Which excitation classes a density-matrix bound needs: the pyrrolide ion (C₄H₄N⁻), (10e, 10o)

The model geometry is planar C2v, with these bond lengths in Å: C1–C2 1.40; C1–C4, C2–C3 1.38; C3–N, C4–N 1.35; C1–H1, C2–H2 1.09; C3–H3, C4–H4 1.09. Angles: C4–C1–C2 105°, H1–C1–C2 127°, H4–C4–C1 128°. H is the Coulomb Hamiltonian of 10 electrons in the 10 natural orbitals of a ¹A₁ CASSCF/cc-pVDZ solution, with 13 inner orbitals (7 a₁, 1 b₁, 5 b₂) kept full. This finite model is defined by its integrals in double precision, and its lower bounds say nothing about the continuum.

Orbitals (C2v labels; main atomic weights):
1 (a₁): σ(C1–C2); C1/C2 2p 55%, C1/C2 2s 15%
2 (b₂): σ(C3–H3, C4–H4); H3/H4 1s 48%, C3/C4 2p 40%
3 (a₁): σ(C–C, C–H); H3/H4 1s 36%, C3/C4 2p 25%, C1/C2 2p 22%
4 (b₁): π(C1–C2); C1/C2 2p 87%, N 2p 9%
5 (a₂): π(C2–C3, C1–C4); C3/C4 2p 70%, C1/C2 2p 28%
6 (a₂): π*(C–C); C1/C2 2p 72%, C3/C4 2p 27%
7 (b₁): π*(C–N); C3/C4 2p 53%, N 2p 30%
8 (b₂): σ*(C–C, C–H); H3/H4 1s 39%, C3/C4 2p 22%, C1/C2 2p 14%
9 (a₁): σ*(C3–H3, C4–H4); H3/H4 1s 51%, C3/C4 2p 23%
10 (b₂): σ*(C1–C2); C1/C2 2p 44%, C1/C2 2s 26%

The determinant Φ with occupations |2222200000⟩ lies at −208.2209 hartree. E is H's lowest singlet eigenvalue, in millihartree (mEh) from there, and −E will be called the correlation energy. If operators are sorted by whether each index is filled or empty in Φ, which classes tighten the lower bound?

Energy bounds are rounded outwards (lower ones down, upper ones up). The gaps and percentages that follow come from the printed numbers.

⟨H⟩ is linear in the one- and two-electron density matrices (the moments), so its minimum under conditions that every state obeys is a lower bound, here certified in interval arithmetic. The minimizing moments are called the optimum. With annihilators a, occupations n = a†a and their total N, ⟨B†B⟩ ≥ 0 for any linear combination B of monomials aa (D), a†a† (Q) or a†a (G). For aaa (T1) or a†aa (T2), the three-electron terms cancel in ⟨B†B + BB†⟩ ≥ 0. The moments are spin-invariant, and obey the sum rules ⟨X(N − 10)⟩ = ⟨XS_z⟩ = 0 for X = 1 or a†a.

Full CI (4,936 ¹A₁ functions) gives a state Ψ with the leading weights |2222200000⟩ 0.929, |2221111000⟩ 0.012, |2222002000⟩ 0.010, |2220220000⟩ 0.0087, |2112200110⟩ 0.0046, |2222020000⟩ 0.0038 and occupations 1.982, 1.980, 1.980, 1.958, 1.954, 0.048, 0.040, 0.020, 0.019, 0.017. Ψ proves E ≤ −95.837 and is numerically exact, so a lower bound's gap to that is its own slack. DQG gives E ≥ −111.46 in 0.4 s, a gap of 15.623 mEh, or 16% of the correlation energy.

Write o for an annihilator on the filled orbitals 1, 2, 3, 4 and 5, and v for one on the empty 6, 7, 8, 9 and 10. The column Φ has ⟨B†B⟩, or ⟨B†B + BB†⟩, in Φ for a monomial B on distinct spin orbitals. Moments are uncertified. Barring one class of monomials from the B of DQG gives:
class | monomials | Φ | E ≥ without it | factor on the gap
oo (D) | C(10,2) = 45 | 1 | −114.75 | ×1.21
ov (D) | 10×10 = 100 | 0 | −112.54 | ×1.07
vv (D) | C(10,2) = 45 | 0 | −114.78 | ×1.21
o†o† (Q) | C(10,2) = 45 | 0 | −114.90 | ×1.22
o†v† (Q) | 10×10 = 100 | 0 | −112.21 | ×1.05
v†v† (Q) | C(10,2) = 45 | 1 | −114.87 | ×1.22
o†o (G) | 10×10 = 100 | 0 | −350 | ×16.3
o†v (G) | 10×10 = 100 | 0 | −391 | ×18.9
v†o (G) | 10×10 = 100 | 1 | −351 | ×16.3
v†v (G) | 10×10 = 100 | 0 | −457 | ×23.1

Without vv, the optimum violates D, for example on orbitals 4 [π(C1–C2)], 5 [π(C2–C3, C1–C4)] and 6 [π*(C–C)]. Take B₁ = a₅↓a₅↑, B₂ = a₄↓a₄↑ and B₃ = a₆↓a₆↑.
rounded mean of | Ψ | optimum
B₁†B₁ = n₅↑n₅↓ | 0.969 | 0.967
B₂†B₂ = n₄↑n₄↓ | 0.969 | 0.966
B₃†B₃ = n₆↑n₆↓ | 0.013 | 0.012
B₁†B₂ = a†₅↑a†₅↓a₄↓a₄↑ | 0.009 | 0.015
B₁†B₃ = a†₅↑a†₅↓a₆↓a₆↑ | −0.061 | −0.098
B₂†B₃ = a†₄↑a†₄↓a₆↓a₆↑ | −0.095 | −0.101
For B = B₁ + B₂ + 8B₃, the last column gives ⟨B†B⟩ = 0.967 + 0.966 + 64×0.012 + 2×0.015 − 16×0.098 − 16×0.101 = −0.453, against 0.292 in Ψ.

Without o†o†, the optimum violates Q, for example on orbitals 3 [σ(C–C, C–H)], 5 [π(C2–C3, C1–C4)] and 7 [π*(C–N)]. Take B₁ = a†₇↑a†₇↓, B₂ = a†₅↑a†₅↓ and B₃ = a†₃↑a†₃↓.
rounded mean of | Ψ | optimum
B₁†B₁ = (1−n₇↑)(1−n₇↓) = 1 − n₇↑ − n₇↓ + n₇↑n₇↓ | 0.972 | 0.967
B₂†B₂ = (1−n₅↑)(1−n₅↓) = 1 − n₅↑ − n₅↓ + n₅↑n₅↓ | 0.015 | 0.016
B₃†B₃ = (1−n₃↑)(1−n₃↓) = 1 − n₃↑ − n₃↓ + n₃↑n₃↓ | 0.003 | 0.002
B₁†B₂ = a₇↓a₇↑a†₅↑a†₅↓ = a†₅↑a†₅↓a₇↓a₇↑ | −0.103 | −0.114
B₁†B₃ = a₇↓a₇↑a†₃↑a†₃↓ = a†₃↑a†₃↓a₇↓a₇↑ | −0.006 | −0.038
B₂†B₃ = a₅↓a₅↑a†₃↑a†₃↓ = a†₃↑a†₃↓a₅↓a₅↑ | 0.001 | −0.006
For B = B₁ + 5B₂ + 5B₃, the last column gives ⟨B†B⟩ = 0.967 + 25×0.016 + 25×0.002 − 10×0.114 − 10×0.038 − 50×0.006 = −0.403, against 0.382 in Ψ.

Without v†v, the optimum violates G, for example on orbitals 4 [π(C1–C2)], 6 [π*(C–C)], 8 [σ*(C–C, C–H)] and 9 [σ*(C3–H3, C4–H4)]. Take B₁ = a†₆↑a₈↓ and B₂ = a†₄↑a₉↓.
rounded mean of | Ψ | optimum
B₁†B₁ = (1−n₆↑)n₈↓ = n₈↓ − n₆↑n₈↓ | 0.009 | 0.230
B₂†B₂ = (1−n₄↑)n₉↓ = n₉↓ − n₄↑n₉↓ | 0.000 | 0.045
B₁†B₂ = a†₈↓a₆↑a†₄↑a₉↓ = −a†₄↑a†₈↓a₉↓a₆↑ | 0.000 | 0.308
In the last column the cross term's size exceeds the Cauchy–Schwarz limit √(0.230×0.045) = 0.102. For B = B₁ − B₂, ⟨B†B⟩ = 0.230 + 0.045 − 2×0.308 = −0.341, against 0.009 in Ψ.

Now add one three-index class to DQG. An eigenvalue is the least value of a condition's mean square over B with coefficients of norm 1, here at the DQG optimum (– if above −10⁻⁵).
class | monomials | Φ | eigenvalue | E ≥ | gap closed
ooo (T1) | C(10,3) = 120 | 1 | – | −111.46 | 0%
oov (T1) | C(10,2)×10 = 450 | 0 | −0.0051 | −106.44 | 32%
ovv (T1) | 10×C(10,2) = 450 | 0 | −0.0054 | −105.87 | 36%
vvv (T1) | C(10,3) = 120 | 1 | – | −111.46 | 0%
o†oo (T2) | 10×C(10,2) = 450 | 0 | −0.0029 | −111.18 | 1.8%
o†ov (T2) | 10×10×10 = 1000 | 0 | −0.0061 | −105.78 | 36%
o†vv (T2) | 10×C(10,2) = 450 | 1 | – | −111.46 | 0%
v†oo (T2) | 10×C(10,2) = 450 | 1 | – | −111.46 | 0%
v†ov (T2) | 10×10×10 = 1000 | 0 | −0.0070 | −106.01 | 35%
v†vv (T2) | 10×C(10,2) = 450 | 0 | −0.0039 | −111.22 | 1.5%

Within o†ov, the DQG optimum violates T2, for example on orbitals 4 [π(C1–C2)], 5 [π(C2–C3, C1–C4)], 6 [π*(C–C)] and 7 [π*(C–N)]. Take B₁ = a†₄↓a₆↑a₅↑ and B₂ = a†₅↓a₇↑a₅↑ (braces are anticommutators).
rounded mean of | Ψ | DQG
{B₁†, B₁} = (1−n₄↓)n₅↑n₆↑ + n₄↓(1−n₅↑)(1−n₆↑) = n₄↓ − n₄↓n₅↑ − n₄↓n₆↑ + n₅↑n₆↑ | 0.0215 | 0.0120
{B₂†, B₂} = n₅↑(1−n₅↓)n₇↑ + (1−n₅↑)n₅↓(1−n₇↑) | 0.0091 | 0.0090
{B₁†, B₂} = −[n₅↑ + (1−n₅↑)]a†₅↓a†₆↑a₇↑a₄↓ = −a†₅↓a†₆↑a₇↑a₄↓ | 0.0126 | 0.0122
In the last column the cross term's size exceeds the Cauchy–Schwarz limit √(0.0120×0.0090) = 0.0104. For B = B₁ − B₂, ⟨B†B + BB†⟩ = 0.0120 + 0.0090 − 2×0.0122 = −0.0034, against 0.0054 in Ψ. Alone, this 2×2 block gives E ≥ −111.41, closing 0.3% of the gap.

Two classes in the same B also bring their cross terms. The best six of the 21 pairs within T1 or T2:
pair | their separate shares | E ≥ | gap closed
oov with ovv | 32% and 36% | −101.73 | 62%
o†ov with v†ov | 36% and 35% | −102.75 | 56%
o†ov with v†vv | 36% and 1.5% | −102.77 | 56%
o†oo with v†ov | 1.8% and 35% | −102.83 | 55%
o†vv with v†ov | 0% and 35% | −103.34 | 52%
o†ov with v†oo | 36% and 0% | −103.53 | 51%

Across oov and ovv, the DQG optimum violates T1, for example on orbitals 4 [π(C1–C2)], 5 [π(C2–C3, C1–C4)], 6 [π*(C–C)] and 7 [π*(C–N)]. Take B₁ = a₇↑a₅↑a₄↓, B₂ = a₆↑a₄↓a₄↑ and B₃ = a₇↓a₇↑a₅↑, with {B₂†, B₃} = 0.
rounded mean of | Ψ | DQG
{B₁†, B₁} = n₄↓n₅↑n₇↑ + (1−n₄↓)(1−n₅↑)(1−n₇↑) = 1 − n₄↓ − n₅↑ − n₇↑ + n₄↓n₅↑ + n₄↓n₇↑ + n₅↑n₇↑ | 0.00863 | 0.01078
{B₂†, B₂} = n₄↑n₄↓n₆↑ + (1−n₄↑)(1−n₄↓)(1−n₆↑) | 0.00563 | 0.00659
{B₃†, B₃} = n₅↑n₇↑n₇↓ + (1−n₅↑)(1−n₇↑)(1−n₇↓) | 0.00545 | 0.00659
{B₁†, B₂} = −[n₄↓ + (1−n₄↓)]a†₅↑a†₇↑a₆↑a₄↑ = −a†₅↑a†₇↑a₆↑a₄↑ | 0.00596 | 0.00851
{B₁†, B₃} = [n₅↑n₇↑ − (1−n₅↑)(1−n₇↑)]a†₄↓a₇↓ = −(1 − n₅↑ − n₇↑)a†₄↓a₇↓ | 0.00017 | 0.00316
For B = 2B₁ − 2B₂ − B₃, the last column gives ⟨B†B + BB†⟩ = 4×0.01078 + 4×0.00659 + 0.00659 − 8×0.00851 − 4×0.00316 = −0.00465, against 0.01413 in Ψ. Alone, this 3×3 block gives E ≥ −111.44, closing 0.1% of the gap.

Across o†ov and v†ov, the DQG optimum violates T2, for example on orbitals 4 [π(C1–C2)], 5 [π(C2–C3, C1–C4)] and 7 [π*(C–N)]. Take B₁ = a†₅↓a₇↑a₄↑, B₂ = a†₇↓a₇↑a₅↑ and B₃ = a†₄↓a₇↑a₅↑.
rounded mean of | Ψ | DQG
{B₁†, B₁} = n₄↑(1−n₅↓)n₇↑ + (1−n₄↑)n₅↓(1−n₇↑) = n₅↓ − n₄↑n₅↓ + n₄↑n₇↑ − n₅↓n₇↑ | 0.0240 | 0.0151
{B₂†, B₂} = n₅↑n₇↑(1−n₇↓) + (1−n₅↑)(1−n₇↑)n₇↓ | 0.0089 | 0.0111
{B₃†, B₃} = (1−n₄↓)n₅↑n₇↑ + n₄↓(1−n₅↑)(1−n₇↑) | 0.0057 | 0.0069
{B₁†, B₂} = −[n₇↑ + (1−n₇↑)]a†₄↑a†₇↓a₅↓a₅↑ = −a†₄↑a†₇↓a₅↓a₅↑ | 0.0000 | −0.0002
{B₁†, B₃} = −[n₇↑ + (1−n₇↑)]a†₄↑a†₄↓a₅↓a₅↑ = −a†₄↑a†₄↓a₅↓a₅↑ | −0.0091 | −0.0105
{B₂†, B₃} = −[n₅↑n₇↑ − (1−n₅↑)(1−n₇↑)]a†₄↓a₇↓ = (1 − n₅↑ − n₇↑)a†₄↓a₇↓ | −0.0002 | −0.0032
For B = 2B₁ + B₂ + 3B₃, the last column gives ⟨B†B + BB†⟩ = 4×0.0151 + 0.0111 + 9×0.0069 − 4×0.0002 − 12×0.0105 − 6×0.0032 = −0.0124, against 0.0458 in Ψ. Alone, this 3×3 block gains next to nothing.

From the best pair, classes are added according to the eigenvalue that they expose at the last optimum.
added | eigenvalue | spin-adapted operators | E ≥ | gap over −E | DQG gap closed | seconds
oov, ovv | −0.0060 | 350 | −101.73 | 6.1% | 62% | 0.8
ooo | −0.0036 | 400 | −99.73 | 4.1% | 75% | 0.9
o†vv, v†ov | −0.0029 | 950 | −99.25 | 3.6% | 78% | 1.4
o†oo | −0.0013 | 1125 | −97.92 | 2.2% | 87% | 1.9
o†ov | −0.00071 | 1500 | −97.495 | 1.7% | 89% | 4.5
v†vv | −0.00039 | 1675 | −96.648 | 0.85% | 95% | 6.5
v†oo | −0.00010 | 1850 | −96.230 | 0.41% | 97% | 8.2
vvv | not calculated | 1900 | −96.230 | 0.41% | 97% | 8.0

With 18% of the operators, oov and ovv bring 64% of what all of T1 and T2 bring.